Foreseeing from small pieces where a 2-RDM bound needs help: 10 electrons in 8 orbitals of 1,2,4-triazole with its C1–H6 bond stretched to 1.25 Å

1,2,4-triazole (C₂H₃N₃, SMILES c1nc[nH]n1, with its heavy atoms numbered from the left), with its C1–H6 bond stretched from 1.07 to 1.25 Å. Bond lengths in Å: C1–N2, C3–N4 1.35; C1–N5 1.31. We keep 10 electrons in 8 localized RHF/6-31G* orbitals, and freeze the other 26. Filled in the mean field: 1 = σ(C1–N2), 2 = σ(C1–H6), 3 = sp(N2), 4 = π(C3–N4), 5 = π(C1–N5). Empty: 6 = π*(N2–C1–N5), 7 = σ*(C1–H6), 8 = σ*(C1–N2).

H = Σ h_pq E_pq + ½ Σ (pq|rs)(E_pq E_rs − δ_qr E_ps), where E_pq = a_p†a_q + b_p†b_q, and a and b annihilate up and down electrons. Our bounds are for this finite model, defined by these rounded integrals, with h_pq = h_qp, (pq|rs) = (qp|rs) = (rs|pq) and all others zero. Repulsion integrals under 12 were replaced by their mean field. All energies are in millihartree.
h11 = −4760, h22 = −3631, h33 = −3738, h44 = −3053, h55 = −3354, h66 = −3310, h77 = −2926, h88 = −3523, h12 = −106, h13 = −97, h17 = 38, h18 = 21, h23 = −28, h27 = −515, h28 = −115, h37 = 6, h38 = 161, h45 = −31, h46 = −112, h56 = 285, h78 = −49
(11|11) = 804, (11|22) = 386, (11|33) = 518, (11|44) = 266, (11|55) = 352, (11|66) = 442, (11|77) = 394, (11|88) = 709, (22|22) = 653, (22|33) = 255, (22|44) = 195, (22|55) = 330, (22|66) = 389, (22|77) = 616, (22|88) = 412, (33|33) = 743, (33|44) = 227, (33|55) = 240, (33|66) = 319, (33|77) = 256, (33|88) = 511, (44|44) = 557, (44|55) = 310, (44|66) = 298, (44|77) = 199, (44|88) = 260, (55|55) = 485, (55|66) = 453, (55|77) = 329, (55|88) = 364, (66|66) = 480, (66|77) = 386, (66|88) = 454, (77|77) = 630, (77|88) = 419, (88|88) = 686
(13|13) = 31, (16|16) = 17, (17|17) = 15, (18|18) = 164, (25|25) = 12, (26|26) = 27, (27|27) = 162, (28|28) = 22, (36|36) = 13, (38|38) = 35, (45|45) = 18, (46|46) = 28, (56|56) = 121, (67|67) = 20, (68|68) = 27, (78|78) = 23
(11|17) = −21, (11|18) = −44, (11|27) = 103, (11|28) = 37, (11|38) = −46, (11|45) = −22, (11|46) = 23, (11|56) = −87, (22|12) = 13, (22|17) = 26, (22|18) = 79, (22|27) = 22, (22|37) = 12, (22|38) = −24, (22|45) = −16, (22|46) = 43, (22|56) = −85, (33|13) = 34, (33|17) = −16, (33|18) = −132, (33|27) = 39, (33|28) = 27, (33|37) = −31, (33|45) = −16, (33|56) = −41, (33|78) = 17, (44|13) = −14, (44|17) = −13, (44|27) = 33, (44|45) = 20, (44|46) = −63, (44|56) = 34, (55|13) = −15, (55|18) = 54, (55|27) = 72, (55|38) = −20, (55|45) = 29, (55|46) = 40, (55|56) = 56, (55|78) = −22, (66|18) = 50, (66|27) = 97, (66|38) = −25, (66|46) = 39, (66|78) = −12, (77|17) = 22, (77|18) = 83, (77|37) = 15, (77|38) = −26, (77|45) = −15, (77|46) = 41, (77|56) = −83, (88|17) = −17, (88|18) = −27, (88|27) = 113, (88|28) = 25, (88|38) = −36, (88|45) = −20, (88|46) = 27, (88|56) = −86
(12|18) = 13, (12|27) = 13, (13|18) = −22, (13|38) = −21, (15|68) = −15, (16|68) = 13, (17|78) = 14, (18|27) = 37, (18|37) = 14, (18|46) = 22, (18|56) = −26, (18|78) = −13, (25|26) = −17, (25|67) = −14, (26|57) = −13, (26|67) = 21, (26|68) = 12, (27|46) = 14, (27|56) = −33, (28|78) = 18, (45|56) = 36, (57|67) = −12, (58|68) = −14

We want to raise a lower bound on the energy E of the lowest singlet. In a large molecule, trying every condition would be too slow. Can small pieces of it, as in the method of increments, tell us which to add? The variational 2-RDM (two-electron reduced density matrix) lower bound, or bootstrap, is a semidefinite program. Its unknowns are the one- and two-body moments (expectation values), and it minimizes ⟨H⟩ under conditions that the true state meets. The moments that it finds, the minimizer, need not be those of any state. They can be taken real, and averaged over spin rotations and the changes of orbitals' signs that leave H unchanged. We start with the sum rules ⟨N⟩ = 10, ⟨E_pq N⟩ = 10⟨E_pq⟩ and ⟨S²⟩ = 0, and with ⟨O†O⟩ ≥ 0 for every O that removes two electrons (the P condition), adds two (Q) or moves one (G). At each step we try several further conditions, and keep the cheapest that gains at least two thirds as much as the best.

For orbital 1, say, α1 = a1†a1, β1 = b1†b1, α1′ = 1 − α1, n1 = E11, m1 = 2 − n1, S1 is its spin, and z1, s1 and d1 project on zero, single and double occupation. A configuration lists the number of electrons in each orbital. The upper bound comes from a trial state, here the lowest singlet eigenvector, at −21691.727. Its main configurations, with their weights rounded down, are 22222000 95.6%, 22220200 2.0%, 20222020 1.1%, 02222002 0.42%, 21221110 0.19%, 11222011 0.06%. Numbers are computed in floating point unless they are called proved. Proved bounds are rounded outwards. Unproved energies and gains can be off by 1 in their last digit, as we round them so that they add up. Working uses the printed numbers, an expectation value given without working uses the unrounded moments, and a 0 may be a small number rounded.

We group each empty orbital with the filled one with which it has the largest exchange integral (pq|pq), which gives {1,8}, {2,7}, {3}, {4} and {5,6}. A piece is a few of these groups, with the other orbitals frozen at their mean-field occupations. P, Q and G are exact for two electrons or two holes, so the error starts with pairs of groups. We compare them with the lowest singlet of each such piece that has two to four empty orbitals.
piece | filled orbitals | largest integral that excites both | gap
{1,2,7,8} | σ(C1–N2) and σ(C1–H6) | (18|27) = 37 | 0.533
{1,5,6,8} | σ(C1–N2) and π(C1–N5) | (18|56) = −26 | 0.528
{2,5,6,7} | σ(C1–H6) and π(C1–N5) | (27|56) = −33 | 2.308
If these errors simply added, the whole bound's would be 3.369.

Step 1. P, Q and G give −21695.719, which leaves a gap of 3.992. We show a few of the moments, rounded, in units of 10⁻⁴. We mostly pick ones that differ a lot from the trial state's, or that a test below depends on.
moment | meaning | trial state | minimizer
z2 | σ(C1–H6) empty | 124 | 147
m5n7 | holes in π(C1–N5) times electrons in σ*(C1–H6) | 33 | 145
n6n7 | electrons in π*(N2–C1–N5) times electrons in σ*(C1–H6) | 36 | 146
S2·S6 | spin correlation of σ(C1–H6) and π*(N2–C1–N5) | 3 | 6
E65² | a pair from π(C1–N5) to π*(N2–C1–N5) | −2850 | −2985
E72² | a pair from σ(C1–H6) to σ*(C1–H6) | −2186 | −2294
E52E76 | electrons from σ(C1–H6) to π(C1–N5) and from π*(N2–C1–N5) to σ*(C1–H6) | 226 | 321
Against the trial state, the minimizer changes the terms of H that move no electrons by +5.42. Among the others, it saves most on moving a pair from σ(C1–H6) to σ*(C1–H6) (−1.76), then a pair from π(C1–N5) to π*(N2–C1–N5) (−1.63), then two electrons from σ(C1–H6) and π(C1–N5) to π*(N2–C1–N5) and σ*(C1–H6) (−0.96).
With K = n6 + n7 + n8 electrons excited, ⟨K(K − 1)⟩/⟨K⟩ would be 1 for double excitations alone. It is 1.05 in the trial state and 1.58 in the minimizer, whose excitations come in larger bunches.

To find the numbered tests, we scan thousands of simple inequalities at the minimizer, and pick a few that it breaks, favouring short ones with a large estimated gain.

Erdahl's T2 condition is ⟨O†O + OO†⟩ ≥ 0 for any sum O of products of a creator followed by two annihilators. The three-body terms cancel.
(1) This tests the amplitude for moving two electrons from σ(C1–H6) and π*(N2–C1–N5) to π(C1–N5) and σ*(C1–H6) with the T2 operators u = b2†a2b5, v = a7†a2a6 and w = b7†a2b6, writing (u,v) for ⟨u†v + vu†⟩.
(u,u) = ⟨α2β2′β5 + α2′β2β5′⟩ = ⟨β2′ − α2′β2′ + α2′β5′ − β2′β5′⟩ = 151 − 147 + 36 − 33 = 7
(v,v) = ⟨α2α6α7′ + α2′α6′α7⟩ = ⟨α6 − α2′α6 + α2′α7 − α6α7⟩ = 265 − 33 + 150 − 34 = 348
(w,w) = ⟨α2β6β7′ + α2′β6′β7⟩ = ⟨β6 − α2′β6 + α2′β7 − β6β7⟩ = 265 − 37 + 146 − 34 = 340
(u,v) = ⟨a7†b5†b2a6⟩ = 77
(u,w) = ⟨b5†b7†b6b2⟩ = 83
(v,w) = ⟨a6†b7†b6a7⟩ = 5
For O = 5u − v − w, (O,O) = 25(7) + 348 + 340 − 10(77) − 10(83) + 2(5) = −727, which is impossible. The trial state gives 211.

(2) The spin of π*(N2–C1–N5) can couple to σ(C1–H6) only while that holds one electron, and S2·S6 is −¾ in a singlet and ¼ in a triplet. So S2·S6 ≤ ¼ s2.
⟨¼ s2 − S2·S6⟩ = ¼(8) − 6 = −4, which is impossible. The trial state gives 4.6.

T1 is like T2, but for products of three annihilators. Braces limit O to some orbitals. We can ask that a few orbitals have a positive reduced density matrix, with only the electron numbers and spins that the other orbitals can complete. Its higher moments are new unknowns, shared with any other condition on those orbitals.
A condition's cost is its number of Lagrange multipliers: one for an equation or inequality, and r(r + 1)/2 for each spin block with r rows, which makes 6304 for P, Q and G. Its gain is the rise in the bound when we add it and solve again. Its gain in its piece is defined in the same way, for the piece made of its own orbitals, with the conditions kept so far that lie there.
condition | cost | gain in its piece | gain
T1 on {1,2,7,8} | 220 | 0.516 | 0.401
T1 on {1,5,6,8} | 220 | 0.504 | 0.121
T1 on {2,5,6,7} | 220 | 2.270 | 1.604
density matrix of {1,2,7,8} | 902 | 0.533 | 0.804
density matrix of {1,5,6,8} | 902 | 0.528 | 0.435
density matrix of {2,5,6,7} | 902 | 2.308 | 2.061
We keep T1 on {2,5,6,7}, and the gap falls to 2.388.

Step 2. The unit is now 10⁻⁵.
moment | meaning | trial state | minimizer
m1n6 | holes in σ(C1–N2) times electrons in π*(N2–C1–N5) | 179 | 1035
m4n6 | holes in π(C3–N4) times electrons in π*(N2–C1–N5) | 326 | 438
m5n6 | holes in π(C1–N5) times electrons in π*(N2–C1–N5) | 8762 | 9275
n6n8 | electrons in π*(N2–C1–N5) times electrons in σ*(C1–N2) | 157 | 979
E65² | a pair from π(C1–N5) to π*(N2–C1–N5) | −28502 | −28985
⟨K(K − 1)⟩/⟨K⟩ is 1.50, against 1.05 in the trial state.

The negative eigenvalues of the whole T1 matrix, over spin orbitals, add up to −5857 in those units, with most weight on products of the orbitals 168 (12%), 257 (10%), 158 (5%) and 128 (5%). Those of T2 add up to −36299, led by 6†27 (3%), 6†56 (3%), 5†18 (2%) and 5†56 (2%).

(3) X = α6 + β6 − α4′ − α5′ − β5′ takes integer values, so X(X − 1) ≥ 0.
⟨½X(X − 1)⟩ = ⟨α4′ + α5′ + β5′ + α4′α5′ + α4′β5′ − α4′α6 − α4′β6 + α5′β5′ − α5′α6 − β5′α6 − α5′β6 − β5′β6 + α6β6⟩ = 127 + 2364 + 2364 + 2 + 46 − 127 − 91 + 2164 − 2351 − 2287 − 2287 − 2351 + 2384 = −43, which is impossible. The trial state gives 36.

(4) X = n6 − m4 − m5, the electrons in π(C3–N4), π(C1–N5) and π*(N2–C1–N5) less 4, takes integer values, so X² ≥ X.
⟨X⟩ = ⟨n6 − m4 − m5⟩ = 5084 − 255 − 4729 = 100
⟨X²⟩ = ⟨m4 + m5 + n6 + 2 z4 + 2 z5 + 2 d6 + 2 m4m5 − 2 m4n6 − 2 m5n6⟩ = 255 + 4729 + 5084 + 2(53) + 2(2164) + 2(2384) + 2(95) − 2(438) − 2(9275) = 34
⟨½X(X − 1)⟩ = ½(34) − ½(100) = −33, which is impossible. The trial state gives 36.

T2′ extends T2 by letting each of its two squares add its own single annihilators, on any of the same orbitals, to O. Doublet or quartet limits O to that spin.
condition | cost | gain in its piece | gain
T1 on {1,5,6,8} | 220 | 0.504 | 0.131
quartet T2 on {1,2,7,8} | 300 | 0.516 | 0.265
T1 on {1,2,4,7,8} | 875 | 0.516 | 0.238
density matrix of {2,5,6,7} | 902 | 0.037 | 0.457
quartet T2 on {1,2,4,7,8} | 1275 | 0.516 | 0.318
T2′ on {1,2,7,8} | 2928 | 0.533 | 0.425
T2′ on {1,5,6,8} | 2928 | 0.528 | 0.233
T2′ on {2,5,6,7} | 2928 | 0.037 | 0.239
We keep the density matrix of {2,5,6,7}, and the gap falls to 1.931.

Step 3. The unit is now 10⁻⁴.
moment | meaning | trial state | minimizer
m1m5 | holes in σ(C1–N2) times holes in π(C1–N5) | 11 | 71
m1n6 | holes in σ(C1–N2) times electrons in π*(N2–C1–N5) | 18 | 97
m1n8 | holes in σ(C1–N2) times electrons in σ*(C1–N2) | 197 | 224
n6n8 | electrons in π*(N2–C1–N5) times electrons in σ*(C1–N2) | 16 | 99
E65² | a pair from π(C1–N5) to π*(N2–C1–N5) | −2850 | −2896
⟨K(K − 1)⟩/⟨K⟩ is 1.36, against 1.05 in the trial state.

(5) This tests the amplitude for moving two electrons from σ(C1–N2) and π*(N2–C1–N5) to π(C1–N5) and σ*(C1–N2) with the T2 operators u = a5†a1a8, v = b1†b5a8 and w = b6†a8b8.
(u,u) = ⟨α1α5′α8 + α1′α5α8′⟩ = ⟨α1′ − α1′α5′ − α1′α8 + α5′α8⟩ = 61 − 17 − 60 + 17 = 1
(v,v) = ⟨β1′β5α8 + β1β5′α8′⟩ = ⟨β5′ − β1′β5′ + β1′α8 − β5′α8⟩ = 237 − 17 + 52 − 17 = 255
(w,w) = ⟨β6′α8β8 + β6α8′β8′⟩ = ⟨β6 − β6α8 − β6β8 + α8β8⟩ = 253 − 27 − 22 + 55 = 259
(u,v) = ⟨a5†b5†b1a1⟩ = 24
(u,w) = ⟨−a5†b8†b6a1⟩ = −36
(v,w) = ⟨−b1†b8†b6b5⟩ = −1
For O = 10u − v + w, (O,O) = 100(1) + 255 + 259 − 20(24) + 20(−36) − 2(−1) = −584, which is impossible. The trial state gives 399.

From here on, if no candidate gains much, we also try T2′ on one or two pieces of three groups, which we pick by an estimate on the whole molecule.
condition | cost | gain in its piece | gain
density matrix of {1,5,6,8} | 902 | 0.528 | 0.340
quartet T2 on {2,3,5,6,7} | 1275 | 0.003 | 0.031
T1 on {1,2,5,6,7,8} | 2695 | 1.102 | 0.621
T2′ on {1,2,7,8} | 2928 | 0.533 | 0.391
We keep T1 on {1,2,5,6,7,8}, and the gap falls to 1.310.

Step 4.
moment | meaning | trial state | minimizer
z3 | sp(N2) empty | 3 | 7
m1n6 | holes in σ(C1–N2) times electrons in π*(N2–C1–N5) | 18 | 57
n6n8 | electrons in π*(N2–C1–N5) times electrons in σ*(C1–N2) | 16 | 67
E83² | a pair from sp(N2) to σ*(C1–N2) | −330 | −451
E31m5 | an electron from σ(C1–N2) to sp(N2), times holes in π(C1–N5) | 1 | −15
Against the trial state, the minimizer changes the terms of H that move no electrons by +2.59. Among the others, it saves most on moving a pair from sp(N2) to σ*(C1–N2) (−0.42), then a pair from π(C1–N5) to π*(N2–C1–N5) (−0.37), then two electrons from σ(C1–N2) and sp(N2) to σ*(C1–H6) and σ*(C1–N2) (−0.30).
⟨K(K − 1)⟩/⟨K⟩ is 1.22, against 1.05 in the trial state.

The negative eigenvalues of T1 add up to −135, led by 367 (7%), 188 (6%), 566 (6%) and 138 (5%). Those of T2 add up to −1170, led by 6†56 (3%), 2†37 (2%), 5†36 (2%) and 8†18 (2%).

(6) This tests the amplitude for moving an electron from σ(C1–N2) to sp(N2) with the T2 operators u = b3†a3a5 and v = b3†a1a5.
(u,u) = ⟨α3β3′α5 + α3′β3α5′⟩ = ⟨β3′ − α3′β3′ + α3′α5′ − β3′α5′⟩ = 8 − 7 + 3 − 4 = 0
(v,v) = ⟨α1β3′α5 + α1′β3α5′⟩ = ⟨β3′ − α1′β3′ + α1′α5′ − β3′α5′⟩ = 8 − 1 + 7 − 4 = 10
(u,v) = ⟨a3†a1β3′ − a3†a1α5′⟩ = 1 − (−4) = 5
For O = 3u − v, (O,O) = 9(0) + 10 − 6(5) = −20, which is impossible. The trial state gives 14.5.

condition | cost | gain in its piece | gain
T1 on {2,4,5,6,7} | 875 | 0.023 | 0.001
density matrix of {1,2,7,8} | 902 | 0.533 | 0.186
T2′ on {1,2,7,8} | 2928 | 0.533 | 0.056
T2′ on {1,5,6,8} | 2928 | 0.528 | 0.040
T2′ on {1,2,3,7,8} | 10455 | 0.599 | 0.431
T2′ on {1,3,5,6,8} | 10455 | 0.587 | 0.184
The last addition has cut the gain of T2′ on {1,2,7,8} from 0.391 to 0.056. We keep T2′ on {1,2,3,7,8}, and the gap falls to 0.879.

Step 5. The unit is now 10⁻⁵.
moment | meaning | trial state | minimizer
z1 | σ(C1–N2) empty | 453 | 477
m5n8 | holes in π(C1–N5) times electrons in σ*(C1–N2) | 110 | 471
n6n8 | electrons in π*(N2–C1–N5) times electrons in σ*(C1–N2) | 157 | 630
E65² | a pair from π(C1–N5) to π*(N2–C1–N5) | −28502 | −28791
E51E86 | electrons from σ(C1–N2) to π(C1–N5) and from π*(N2–C1–N5) to σ*(C1–N2) | 742 | 1252

(7) This tests the amplitude for moving two electrons from σ(C1–N2) and π*(N2–C1–N5) to π(C1–N5) and σ*(C1–N2) with the T2 operators u = b1†a1a8, v = b1†a3a8 and w = b5†a1a6.
(u,u) = ⟨α1β1′α8 + α1′β1α8′⟩ = ⟨α1′ − α1′β1′ − α1′α8 + β1′α8⟩ = 578 − 477 − 563 + 473 = 11
(v,v) = ⟨β1′α3α8 + β1α3′α8′⟩ = ⟨α3′ − β1′α3′ + β1′α8 − α3′α8⟩ = 65 − 10 + 473 − 52 = 476
(w,w) = ⟨α1β5′α6 + α1′β5α6′⟩ = ⟨α1′ − α1′β5′ − α1′α6 + β5′α6⟩ = 578 − 109 − 118 + 2221 = 2572
(u,v) = ⟨−a3†a1 + a3†a1β1′ + a3†a1α8⟩ = −52 + 36 + 53 = 37
(u,w) = ⟨−a8†b5†b1a6⟩ = −208
(v,w) = 0
For O = 15u − v + w, (O,O) = 225(11) + 476 + 2572 − 30(37) + 30(−208) − 2(0) = −1827, which is impossible. The trial state gives 2616.

condition | cost | gain in its piece | gain
quartet T2 on {1,5,6,8} | 300 | 0.504 | 0.016
T1 on {1,2,3,7,8} | 875 | 0.000 | 0.000
density matrix of {1,2,7,8} | 902 | 0.533 | 0.076
quartet T2 on {1,2,4,7,8} | 1275 | 0.516 | 0.000
quartet T2 on {1,4,5,6,8} | 1275 | 0.472 | 0.030
T2′ on {1,2,7,8} | 2928 | 0.533 | 0.000
T2′ on {1,3,5,6,8} | 10455 | 0.587 | 0.090
T2′ on {1,2,5,6,7,8} | 30201 | 0.272 | 0.298
We keep T2′ on {1,2,5,6,7,8}, and the gap falls to 0.581.

At three of the five steps, a condition with the largest gain in its piece also gained most in the whole. These five additions cost 44473. Leaving out each addition in turn would lose 0.000, 0.057, 0.001, 0.261 and 0.298. So T1 on {2,5,6,7} could now be dropped. For comparison, P, Q and G would leave 0.813 with all of T1 at a cost of 15792, or 0.053 with all of T2′ at a cost of 164856.

For the conditions that we kept, the Lagrange multipliers write H as a constant plus terms with nonnegative expectation values (a sum-of-squares certificate, too long to print). Rounding them and the trial state, checking in exact arithmetic and rounding the result outwards proves −21692.309 ≤ E ≤ −21691.726.
Evaluating the certificate in the trial state shows where the remaining gap is, rounded so as to add up: 0.035 in P, 0.051 in Q, 0.183 in G, 0.023 in the density matrix of {2,5,6,7}, 0.005 in T1 on {1,2,5,6,7,8}, 0.085 in T2′ on {1,2,3,7,8} and 0.199 in T2′ on {1,2,5,6,7,8}. The other condition has under 0.001.